Eight neutrons in the 0k17/2 shell with pairing and a quadrupole force: bounds on the lowest I = 18 level

Eight neutrons occupy one j = 17/2 orbit, a finite basis of 18 states. In MeV,
H = −2 n₀ − 0.89 n₂ − 0.65 n₄ − 0.32 n₆ + 0.04 n₈ + 0.35 n₁₀ + 0.5 n₁₂ + 0.37 n₁₄ − 0.21 n₁₆,
where n_J counts the pairs of angular momentum J = 0, 2, …, 16. The pair energies are those of a quadrupole–quadrupole attraction, rounded, with a further 1 MeV of attraction for J = 0. Bound E, the lowest of the 64 levels with total spin I = 18.

Bounds are rounded outwards (lower ones down, upper ones up), and the certificate's collected terms down. Gaps and percentages come from the printed numbers.

⟨H⟩ depends only on the mean n_J ≥ 0, so minimizing it under any conditions that every state obeys bounds E from below. There are 8·7/2 = 28 pairs, so E ≥ 28·(−2) = −56. Written as a sum over pairs, I² fixes X = 6 n₂ + 20 n₄ + 42 n₆ + 72 n₈ + 110 n₁₀ + 156 n₁₂ + 210 n₁₄ + 272 n₁₆ at I(I + 1) + 8·6·j(j + 1) = 342 + 3876 = 4218. These sum rules give −28.25, at n₀ ≈ 12.49 and n₁₆ ≈ 15.51.

The square of the rank-k multipole operator (k = 2, …, 17) can't be negative. Recoupled into pairs, it is G_k = 8 + 2 Σ R_k(J) n_J ≥ 0, with R_k(J) = −18{17/2 17/2 J; 17/2 17/2 k} (a 6j symbol). With v particles unpaired (the seniority), the quasi-spin Casimir gives n₀ = (8 − v)(12 − v)/36. The levels divide into 5 with v = 4, 24 with v = 6 and 35 with v = 8, so n₀ ≤ 8/9.

Of these 17 inequalities the minimum violates nine. Each step imposes the violated one that raises the bound most. Only the closest runners-up are named, and bounds come from the unrounded minima.
1. G₅ ≈ 8 − 2 n₀ − 0.983 n₂ + 0.4206 n₄ + 0.8345 n₆ + 0.0042 n₈ − 0.7209 n₁₀ − 0.0181 n₁₂ + 0.707 n₁₄ − 0.9303 n₁₆ is −31.4 there. Imposing G₅ ≥ 0 gives E ≥ −11.91, at n₀ ≈ 0.0663, n₄ ≈ 13.41 and n₁₆ ≈ 14.52. In its place, G₁₇ (which was −17) would give −12.43, G₃ (which was −24) would give −13.00 and n₀ ≤ 8/9 would give −15.54.
2. G₃ = 8 − (9044 n₀ + 7091 n₂ + 3241 n₄ − 994 n₆ − 3766 n₈ − 3595 n₁₀ − 329 n₁₂ + 3640 n₁₄ + 1904 n₁₆)/4522 is −7.86 there. Imposing G₃ ≥ 0 gives E ≥ −11.58, at n₀ ≈ 2.50, n₆ ≈ 11.62, n₈ ≈ 0.229 and n₁₆ ≈ 13.65. In its place, G₁₇ (which was −0.86) would give −11.81, G₆ (which was −13) would give −11.86 and G₈ (which was −4.9) would give −11.87.
3. G₄ = 8 + (14212 n₀ + 9229 n₂ + 763 n₄ − 5474 n₆ − 5126 n₈ + 935 n₁₀ + 5489 n₁₂ + 440 n₁₄ − 6256 n₁₆)/7106 is −8.1 there. Imposing G₄ ≥ 0 gives E ≥ −8.27, at n₀ ≈ 2.69, n₆ ≈ 9.19, n₁₂ ≈ 4.59, n₁₄ ≈ 0.316 and n₁₆ ≈ 11.21. In its place, n₀ ≤ 8/9 would give −10.14.
4. Imposing n₀ ≤ 8/9 gives E ≥ −6.78, at n₀ = 8/9, n₄ ≈ 5.70, n₆ ≈ 4.28, n₁₀ ≈ 1.91, n₁₂ ≈ 3.66 and n₁₆ ≈ 11.55. In its place, G₇ (which was −4.5) would give −7.66.
5. G₆ ≈ 8 + 2 n₀ + 0.6347 n₂ − 0.7703 n₄ − 0.4437 n₆ + 0.6201 n₈ + 0.2212 n₁₀ − 0.6705 n₁₂ + 0.518 n₁₄ − 0.7248 n₁₆ is −6.9 there. Imposing G₆ ≥ 0 gives E ≥ −6.15, at n₀ = 8/9, n₂ ≈ 2.63, n₆ ≈ 6.73, n₈ ≈ 2.01, n₁₂ ≈ 3.73, n₁₄ ≈ 1.21 and n₁₆ ≈ 10.81.
6. G₇ ≈ 8 − 2 n₀ − 0.2706 n₂ + 0.8762 n₄ − 0.1587 n₆ − 0.5775 n₈ + 0.556 n₁₀ − 0.1241 n₁₂ − 0.1484 n₁₄ − 0.4522 n₁₆ is −2.25 there. Imposing G₇ ≥ 0 gives E ≥ −6.07, at n₀ = 8/9, n₂ ≈ 1.65, n₄ ≈ 2.62, n₆ ≈ 3.87, n₈ ≈ 3.43, n₁₂ ≈ 3.34, n₁₄ ≈ 1.50 and n₁₆ ≈ 10.70.
Now all 17 hold. For a certificate, subtract the conditions with rounded multipliers, collect terms, and give all 28 pairs the lowest coefficient:
H ≥ H − 0.2886 G₅ − 0.507 G₃ − 0.4247 G₄ − 0.9965 (8/9 − n₀) − 0.1381 G₆ − 0.0349 G₇ − 0.004522 (X − 4218)
≥ 7.0416 − 0.4681 n₀ − 0.4683 n₂ − 0.4683 n₄ − 0.4683 n₆ − 0.4682 n₈ − 0.4483 n₁₀ − 0.4683 n₁₂ − 0.4682 n₁₄ − 0.4683 n₁₆
≥ 7.0416 − 28·0.4683 ≥ −6.08. The unrounded certificate, which isn't printed, proves the stronger −6.07.
Leaving out one group at a time, the linear program falls to −15.28 without the odd-rank G_k, to −10.12 without the even-rank G_k and to −7.16 without seniority.

Trial states in this sector bound E from above. One of greatest G₂, with n_J ≈ 0.47, 1.21, 2.65, 2.72, 3.04, 2.68, 2.91, 4.43, 7.89, gives E ≤ −2.11. The best I = 18 vector in 457 determinants (20 ms), with n_J ≈ 0.66, 1.12, 2.53, 2.62, 3.04, 2.80, 2.97, 4.42, 7.84, gives E ≤ −2.21. The best vector's excess of 3.87 MeV over −6.08 comes from the certificate's terms (multiplier times value in the unrounded state), led by 0.4247·2.87 for G₄ (31%), 0.507·1.81 for G₃ (24%), 0.2886·2.61 for G₅ (19%), 0.1381·4.03 for G₆ (14%) and 0.9965·0.230 for (8/9 − n₀) (6%).

For O of the form a†a†a† (T1) or a†a†a (T2), the three-body terms of O†O + OO† ≥ 0 cancel, which leaves 46 matrix conditions on the n_J, of size ≤ 9. Step 6 violates 24, above all T2 at rank 11/2. That one implies 15 n₀ + 17 n₂ + 15 n₄ + 13 n₆ + 20 n₈ + 16 n₁₀ + 6 n₁₂ + 86 n₁₄ − 67 n₁₆ ≥ 0, where step 6 has −368, and this cut alone gives −5.05. With all 46, a minimum (uncertified) has n_J ≈ 0.89, 0.62, 3.39, 2.58, 2.91, 2.42, 2.61, 4.32, 8.27.
conditions | E ≥ | gap | time
sum rules | −28.25 | 713% | <1 ms
linear program | −6.07 | 106% | 3 ms
+ T1 | −4.50 | 63% | 40 ms
+ T2 | −3.23 | 28% | 70 ms
Gaps to the upper bound are shares of the 3.65 MeV of binding below 1.44, the mean energy of all states. So −3.23 ≤ E ≤ −2.21 MeV, with the lower bound from the T2 row, whose own certificate isn't printed.

Nearby spins have these numbers of levels, two lower bounds and upper bound.
I | levels | linear program | + T1, T2 | E ≤
14 | 80 | −7.45 | −4.33 | −2.77
15 | 69 | −6.53 | −3.64 | −2.36
16 | 74 | −7.17 | −4.03 | −2.68
17 | 62 | −6.24 | −3.38 | −1.85
18 | 64 | −6.07 | −3.23 | −2.21
19 | 53 | −5.90 | −3.08 | −1.41
20 | 54 | −5.72 | −2.92 | −1.68
21 | 43 | −5.53 | −2.75 | −1.09
A further trial vector, of unrestricted spin, puts the ground state at or below −5.00. Run on all 40 possible spins, listed or not, the linear program leaves I ≤ 23 for it, the least bound among the rest being −4.91 at I = 24. Adding T1 and T2 leaves I = 0, 2, 4 or 6, the least bound among the rest being −4.96 at I = 8.